Checking a proposed bound for a multi-spin Ising model in a transverse field on a trigonal bipyramid

Each site has a spin ½ with Pauli matrices X, Y, Z, and a string is a product of these. A bound on the lowest eigenvalue E₀ is claimed by adding the numbered lines. Is the proof sound, and is the claim true?
  (a) H = −Z₁Z₂Z₃ − Z₁Z₂Z₄ − Z₁Z₂Z₅ − Z₁Z₃Z₄ − Z₁Z₃Z₅ − Z₂Z₃Z₄ − Z₂Z₃Z₅ − 4X₁ − 4X₂ − 4X₃ − 4X₄ − 4X₅
    (1) −4X₁ − Z₁Z₂Z₃ ≥ −√17, as these anticommute
    (2) −4X₂ − Z₁Z₂Z₄ ≥ −4, as when one string is ±1 the rest have mean 0
    (3) −4X₃ − Z₁Z₃Z₄ ≥ −4, as when one string is ±1 the rest have mean 0
    (4) −4X₄ − Z₂Z₃Z₄ ≥ −4, as when one string is ±1 the rest have mean 0
    (5) −4X₅ − Z₁Z₂Z₅ ≥ −4, as when one string is ±1 the rest have mean 0
    (6) −Z₁Z₃Z₅ ≥ −1
    (7) −Z₂Z₃Z₅ ≥ −1
    Claim: E₀ ≥ −18 − √17
  (b) H = −3Z₁Z₂Z₃ − 2Z₁Z₂Z₄ − 2Z₁Z₂Z₅ − 2Z₁Z₃Z₄ − 2Z₁Z₃Z₅ − 2Z₂Z₃Z₄ − 2Z₂Z₃Z₅ − X₁ − X₂ − X₃ − 3X₄ − 3X₅
    (1) −X₁ − 3Z₁Z₂Z₃ ≥ −√10, as these anticommute
    (2) −2Z₁Z₂Z₄ ≥ −2
    (3) −X₃ − 2Z₁Z₃Z₅ ≥ −√5, as these anticommute
    (4) −3X₄ − 2Z₁Z₃Z₄ ≥ −√13, as these anticommute
    (5) −2Z₂Z₃Z₄ ≥ −2
    (6) −3X₅ − 2Z₂Z₃Z₅ ≥ −√13, as these anticommute
    (7) −2Z₁Z₂Z₅ ≥ −2
    Claim: E₀ ≥ −6 − √5 − √10 − 2√13

Proved bounds are rounded outwards (lower ones down, upper ones up). Percentages come from the rounded numbers as printed.

(a) Line by line:
(1) (−4X₁ − Z₁Z₂Z₃)² = 17, so the minimum is −√17.
(2) (−4X₂ − Z₁Z₂Z₄)² = 17, so the minimum is −√17, not −4. It is reached where no one string is ±1.
(3) (−4X₃ − Z₁Z₃Z₄)² = 17, so the minimum is −√17, not −4. It is reached where no one string is ±1.
(4) (−4X₄ − Z₂Z₃Z₄)² = 17, so the minimum is −√17, not −4. It is reached where no one string is ±1.
(5) (−4X₅ − Z₁Z₂Z₅)² = 17, so the minimum is −√17, not −4. It is reached where no one string is ±1.
(6) (−Z₁Z₃Z₅)² = 1, so the minimum is −1.
(7) (−Z₂Z₃Z₅)² = 1, so the minimum is −1.
The left sides add up to H. With lines (2), (3), (4) and (5) corrected, the argument proves only E₀ ≥ −√17 − √17 − √17 − √17 − √17 − 1 − 1 = −2 − 5√17 ≥ −22.6156, against the claimed −18 − √17 ≈ −22.1231.

For an upper bound, take the state with X₁ = X₂ = X₃ = X₄ = X₅ = 1. Only products of the fixed strings have nonzero means, so ⟨Z₁Z₂Z₃⟩ = ⟨Z₁Z₂Z₄⟩ = ⟨Z₁Z₂Z₅⟩ = ⟨Z₁Z₃Z₄⟩ = ⟨Z₁Z₃Z₅⟩ = ⟨Z₂Z₃Z₄⟩ = ⟨Z₂Z₃Z₅⟩ = 0. This gives ⟨H⟩ = −4 − 4 − 4 − 4 − 4 = −20. That does not contradict the claim.

On any set of mutually anticommuting strings P, Σ⟨P⟩² ≤ 1, because the operator Σ⟨P⟩P has the mean Σ⟨P⟩² and squares to that same number. These inequalities can be added with weights. The weighted sets
  2 × {Z₁Z₂Z₃, X₁}
  1 × {Z₁Z₂Z₄, X₁}
  2 × {Z₁Z₂Z₄, X₄}
  1 × {Z₁Z₃Z₄, X₃}
  2 × {Z₁Z₃Z₄, X₄}
  3 × {Z₂Z₃Z₄, X₂}
  1 × {Z₁Z₂Z₅, X₁}
  2 × {Z₁Z₂Z₅, X₅}
  3 × {Z₁Z₃Z₅, X₃}
  1 × {Z₂Z₃Z₅, X₂}
  2 × {Z₂Z₃Z₅, X₅}
add up to 2⟨Z₁Z₂Z₃⟩² + 3⟨Z₁Z₂Z₄⟩² + 3⟨Z₁Z₂Z₅⟩² + 3⟨Z₁Z₃Z₄⟩² + 3⟨Z₁Z₃Z₅⟩² + 3⟨Z₂Z₃Z₄⟩² + 3⟨Z₂Z₃Z₅⟩² + 4⟨X₁⟩² + 4⟨X₂⟩² + 4⟨X₃⟩² + 4⟨X₄⟩² + 4⟨X₅⟩² ≤ 20. By Cauchy–Schwarz, with each squared coupling divided by its coefficient in that sum,
  ⟨H⟩² ≤ 20·(1/2 + 1/3 + 1/3 + 1/3 + 1/3 + 1/3 + 1/3 + 16/4 + 16/4 + 16/4 + 16/4 + 16/4) = 450,
so E₀ ≥ −15√2 ≥ −21.2133. The claim is true, though its proof was not sound.

Hence −21.2133 ≤ E₀ ≤ −20, a gap of 6.1% of the trial energy's depth below the spectrum's mean (at 0). Numerically (uncertified) E₀ ≈ −20.3037, so the lower bound has 75% of the slack.

(b) Line by line:
(1) (−X₁ − 3Z₁Z₂Z₃)² = 10, so the minimum is −√10.
(2) (−2Z₁Z₂Z₄)² = 4, so the minimum is −2.
(3) (−X₃ − 2Z₁Z₃Z₅)² = 5, so the minimum is −√5.
(4) (−3X₄ − 2Z₁Z₃Z₄)² = 13, so the minimum is −√13.
(5) (−2Z₂Z₃Z₄)² = 4, so the minimum is −2.
(6) (−3X₅ − 2Z₂Z₃Z₅)² = 13, so the minimum is −√13.
(7) (−2Z₁Z₂Z₅)² = 4, so the minimum is −2.
The left sides add up to H − (−X₂), not to H. With the missing term bounded by its size, the argument proves only E₀ ≥ −√10 − 2 − √5 − √13 − 2 − √13 − 2 − 1 = −7 − √5 − √10 − 2√13 ≥ −19.6095, against the claimed −6 − √5 − √10 − 2√13 ≈ −18.6094.

For an upper bound, take these blocks side by side (unnormalized, with Z = 1 on ↑):
  |↑↑↑⟩ on sites 1, 2 and 3, with ⟨X₁⟩ = ⟨X₂⟩ = ⟨X₃⟩ = 0, ⟨Z₁Z₂⟩ = ⟨Z₁Z₃⟩ = ⟨Z₂Z₃⟩ = ⟨Z₁Z₂Z₃⟩ = 1
  4|↑⟩ + |↓⟩ on site 4, with ⟨X₄⟩ = 8/17, ⟨Z₄⟩ = 15/17
  4|↑⟩ + |↓⟩ on site 5, with ⟨X₅⟩ = 8/17, ⟨Z₅⟩ = 15/17
A term's mean is the product of its parts' means in the blocks. This gives ⟨H⟩ = −3 − 2·(15/17) − 2·(15/17) − 2·(15/17) − 2·(15/17) − 2·(15/17) − 2·(15/17) − 3·(8/17) − 3·(8/17) = −279/17 ≤ −16.4117. That does not contradict the claim.

The weighted sets
  3 × {Z₁Z₂Z₃, X₁}
  3 × {Z₁Z₂Z₃, X₂}
  4 × {Z₁Z₂Z₄, X₄}
  1 × {Z₁Z₃Z₄, X₃}
  3 × {Z₁Z₃Z₄, X₄}
  1 × {Z₂Z₃Z₄, X₂}
  3 × {Z₂Z₃Z₄, X₄}
  4 × {Z₁Z₂Z₅, X₅}
  2 × {Z₁Z₃Z₅, X₃}
  2 × {Z₁Z₃Z₅, X₅}
  4 × {Z₂Z₃Z₅, X₅}
add up to 6⟨Z₁Z₂Z₃⟩² + 4⟨Z₁Z₂Z₄⟩² + 4⟨Z₁Z₂Z₅⟩² + 4⟨Z₁Z₃Z₄⟩² + 4⟨Z₁Z₃Z₅⟩² + 4⟨Z₂Z₃Z₄⟩² + 4⟨Z₂Z₃Z₅⟩² + 3⟨X₁⟩² + 4⟨X₂⟩² + 3⟨X₃⟩² + 10⟨X₄⟩² + 10⟨X₅⟩² ≤ 30. By Cauchy–Schwarz,
  ⟨H⟩² ≤ 30·(9/6 + 4/4 + 4/4 + 4/4 + 4/4 + 4/4 + 4/4 + 1/3 + 1/4 + 1/3 + 9/10 + 9/10) = 613/2,
so E₀ ≥ −√1226/2 ≥ −17.5072. The claim is true, though its proof was not sound.

Hence −17.5072 ≤ E₀ ≤ −16.4117, a gap of 6.7% of the trial energy's depth below the spectrum's mean (at 0). Numerically E₀ ≈ −16.5780, so the lower bound has 85% of the slack.